Rydberg blockade on an 18-site patch of the triangular lattice, at detuning Δ = 2

18 atoms sit on a triangular grid of spacing 1 (dots are empty):
   .   1   2   3   .
 .   .   4   5   .
   6   7   8   9  10
11  12  13  14  15
  16  17  18   .   .
A radius of 1.3 blockades 36 pairs. No such pair may be doubly excited. In units of half the Rabi frequency, H = −Σ σˣᵢ − Δk on the allowed configurations, where k counts excited atoms and Δ = 2. Bound the lowest energy E₀.

Bounds, including those on Hψ/ψ, ⟨k⟩ and the cliques' levels, are rounded outwards (lower ones down, upper ones up). Widths come from the printed bounds.

Keeping the blockade only inside the cliques {1}, {2,3,5}, {4,7,8}, {6,11}, {9,10,15}, {12,16,17}, {13,14,18} enlarges the space, which can only lower the energy. Each clique is then a superatom whose drive grows as √size, with lowest level −(2 + √(4 + 4×3))/2 = −3, −(2 + √(4 + 4×2))/2 > −2.733 and −(2 + √(4 + 4×1))/2 > −2.415, so E₀ ≥ −5×3 − 2.733 − 2.415 = −20.148.

Off-diagonal elements are ≤ 0, so E₀ ≥ min Hψ/ψ for any ψ > 0 (Barta). The N(k) configurations with k excitations leave at most F(k) atoms free to be excited. Take ψ = 1.11ᵏ. Then Hψ/ψ (last column) is lowest for an excited set that leaves the most free:
k | N | such a set | its free atoms | F | −k/1.11 − 2k − 1.11F ≥
0 | 1 | {} | {1…18} | 18 | −19.98
1 | 18 | {1} | {3,5…18} | 15 | −19.56
2 | 117 | {1,3} | {6…18} | 13 | −20.24
3 | 346 | {1,3,10} | {6,7,8,11,12,13,14,16,17,18} | 10 | −19.81
4 | 483 | {1,3,6,16} | {8,9,10,13,14,15,18} | 7 | −19.38
5 | 303 | {1,3,6,10,16} | {8,13,14,18} | 4 | −18.95
6 | 73 | {1,3,6,8,16,18} | {10,15} | 2 | −19.63
7 | 4 | {1,3,6,8,10,16,18} | {} | 0 | −20.31
So this ψ gives E₀ ≥ −20.31. From above, ψ = 1.8ᵏ weights the rows by N×3.24ᵏ ≈ 1, 58.3, 1228, 11,768, 53,226, 108,185, 84,449, 14,993. The unrounded weights give ⟨k⟩ ≥ 5.123, so E₀ ≤ −(2 + 2/1.8)⟨k⟩ ≤ −15.93.

Now let ψ be any function of k. Barta gives E₀ ≥ −19.46 if every ratio r(k) = ψ(k+1)/ψ(k) has F(k)r(k) ≤ 19.46 − 2k − k/r(k−1). Rounding each down:
  r(0) = 19.46/18 → 1.081
  r(1) = (19.46 − 2 − 1/1.081)/15 → 1.102
  r(2) = (19.46 − 4 − 2/1.102)/13 → 1.049
  r(3) = (19.46 − 6 − 3/1.049)/10 → 1.06
  r(4) = (19.46 − 8 − 4/1.06)/7 → 1.098
  r(5) = (19.46 − 10 − 5/1.098)/4 → 1.226
  r(6) = (19.46 − 12 − 6/1.226)/2 → 1.283
and finally 19.46 − 14 − 7/1.283 ≈ 0.0040 ≥ 0. This is a tridiagonal eigenproblem with squared off-diagonals (k+1)F(k) = 18, 30, 39, 40, 35, 24, 14. Rayleigh's upper bound replaces F(k) by its mean (k+1)N(k+1)/N(k), giving 18, 2²×117/18 ≈ 26.0, 3²×346/117 ≈ 26.6, 4²×483/346 ≈ 22.3, 5²×303/483 ≈ 15.7, 6²×73/303 ≈ 8.67, 7²×4/73 ≈ 2.68.

Barta's and Rayleigh's bounds, each optimized separately, with parameters counted after symmetry and widths relative to the 3.3259 that driving provably gains below −14:
  ψ(k), from the two tridiagonal eigenvalues (7 parameters): [−19.4586, −16.1122], 101%
  a factor per excited atom (18 parameters): [−19.3148, −17.3060], 60%
  × a function of k (24 parameters, 0.1 s): [−18.5487, −17.3083], 37%
  × a factor per free atom (39 parameters, 0.5 s): [−17.6711, −17.3154], 11%
  × pair factors at distance 2 in the blockade graph (79 parameters, 3 s): [−17.5406, −17.3159], 6.8%
  eigenvector (all 1345 configurations): [−17.3260, −17.3259]

Eigenvectors also give E₀ ≥ −15.9325 at Δ = 1.75 and −18.7839 at 2.25. By concavity in Δ, the ground state's ⟨k⟩ lies between 4(17.3259 − 15.9325) = 5.5736 and 4(18.7839 − 17.3259) = 5.832.